Lowest energy at 3/2 flux quanta per cell in an oblique lattice with plane group p2

A spinless charge in the infinite plane has H = (−i∇ − A)² + V, with

V = 0.1 C₁ − 0.1 C₂
C₁ = cos x
C₂ = cos y

The coordinates are the phases bᵢ·r of the cell's reciprocal basis, so ∇² = ∂x² + 0.5∂x∂y + 1.5∂y², with energies in units of ħ²b₁²/2m. Reciprocal vectors G = (h, j) have integer entries, and |G|² = h² + 0.5hj + 1.5j². Lengths are in units of 1/b₁. The field B = curl A is uniform, and B times the cell's area is 2π × 3/2. Bound the bottom E₀ of the spectrum.

Bounds are rounded outwards (lower ones down, upper ones up) unless marked ≈, and the factors exp(−X/2) and √(1 − exp(−X)) below are rounded up. Percentages come from the printed numbers.

The cell's area is 4π²/√1.4375, so B ≈ 0.28623011, and without V the Landau levels are (2n + 1)B. Term by term, V ≥ v = −(0.1×1 + 0.1×1) = −0.2. Hence E₀ ≥ B + v ≥ 0.0862. By the diamagnetic inequality, E₀ is also at least its value with no field, which plane waves put above −0.0084. To mix the two, let K = (−i∇ − A)² ≥ B and write H = 0.9K + (0.1K + V). The bracket is at least the bottom of −0.1∇² + V, which plane waves put above −0.0668. So E₀ ≥ 0.9B − 0.0668 ≥ 0.1908, better than either.

Let P project on the lowest Landau level. It turns a wave exp(iG·r) into exp(−X/2) times a unitary, with X = |G|²/2B. These are the waves of V and V²:

wave | G² | sum of coefficients' sizes ≤ | X | exp(−X/2) ≤
C₁ | 1 | 1 | 1.747 | 0.418
C₂ | 1.5 | 1 | 2.62 | 0.270
C₃ = cos(x − y) | 2 | 1 | 3.49 | 0.175
C₄ = cos(x + y) | 3 | 1 | 5.24 | 0.073
C₅ = cos 2x | 4 | 1 | 6.99 | 0.031
C₆ = cos 2y | 6 | 1 | 10.5 | 0.006

So ‖PVP‖ ≤ 0.1×0.418 + 0.1×0.27 = 0.0688. Each wave leaks out of the level with amplitude √(1 − exp(−X)), so the squared coupling to higher levels is at most (0.1×0.909 + 0.1×0.963)² ≤ 0.0351. It's also at most ‖PV²P‖, and
V² = 0.01 − 0.01 C₃ − 0.01 C₄ + 0.005 C₅ + 0.005 C₆
makes that at most 0.01 + 0.01×0.175 + 0.01×0.073 + 0.005×0.031 + 0.005×0.006 ≤ 0.0127. The two blocks of H are at least B − 0.0688 ≥ 0.21743 and 3B + v ≥ 0.65869. The 2×2 matrix with that diagonal and squared coupling 0.0127 gives E₀ ≥ 0.1903, which is no improvement. From above, the level's Gaussian state damps each wave by exp(−X). Centred at (1, 0)π, where C₁ ≈ −1.00 and C₂ ≈ 1.00, it gives E₀ ≤ 0.2616.

The unitaries for (1, 0) and (0, 1) commute up to exp(±2πi × 2/3), so they reduce to 3×3 clock and shift matrices, times phases exp(iθ₁) and exp(iθ₂). Now let P keep N levels. At each θ, Ritz's method gives an upper bound. Any E < (2N + 1)B + v is a lower one if no eigenvalue falls below it on subtracting [PV²P − (PVP)²]/[(2N + 1)B + v − E] (Schur). The best state's energy is stationary in θ, so a grid of half-spacing δ misses it by at most ½Σ|V(G)|(|h| + |j|)²δ² ≈ 0.100δ², an allowance that the lower bounds include.

N | (2N + 1)B + v | E₀ ≥ | E₀ ≤ | width/(B − E₀) | allowance for θ | time
1 | 0.66 | 0.2206 | 0.2380 | 33% | 0.00034 | 53 ms
2 | 1.23 | 0.2304 | 0.2379 | 14% | 3.8×10⁻⁵ | 87 ms
4 | 2.38 | 0.2327 | 0.2339 | 2.2% | 4.2×10⁻⁶ | 0.1 s
8 | 4.67 | 0.232888 | 0.232904 | 0.030% | 4.2×10⁻⁶ | 0.2 s
20 | 11.54 | 0.2328896 | 0.2328939 | 0.0081% | 4.2×10⁻⁶ | 0.6 s

So 0.2328896 ≤ E₀ ≤ 0.2328939, and the lattice lowers the energy by between 0.0533362 and 0.0533406. The lowest level's upper bound alone finds 90% of the proved 0.0533362. At other fields:

flux quanta | B | E₀ | B − E₀
0 | 0 | [−0.0084, −0.0083] | [0.0083, 0.0084]
1 | 0.19082 | [0.1449, 0.1451] | [0.0457, 0.0460]
3/2 | 0.28623011 | [0.2328896, 0.2328939] | [0.0533362, 0.0533406]
4 | 0.76328 | [0.6657, 0.6660] | [0.0972, 0.0976]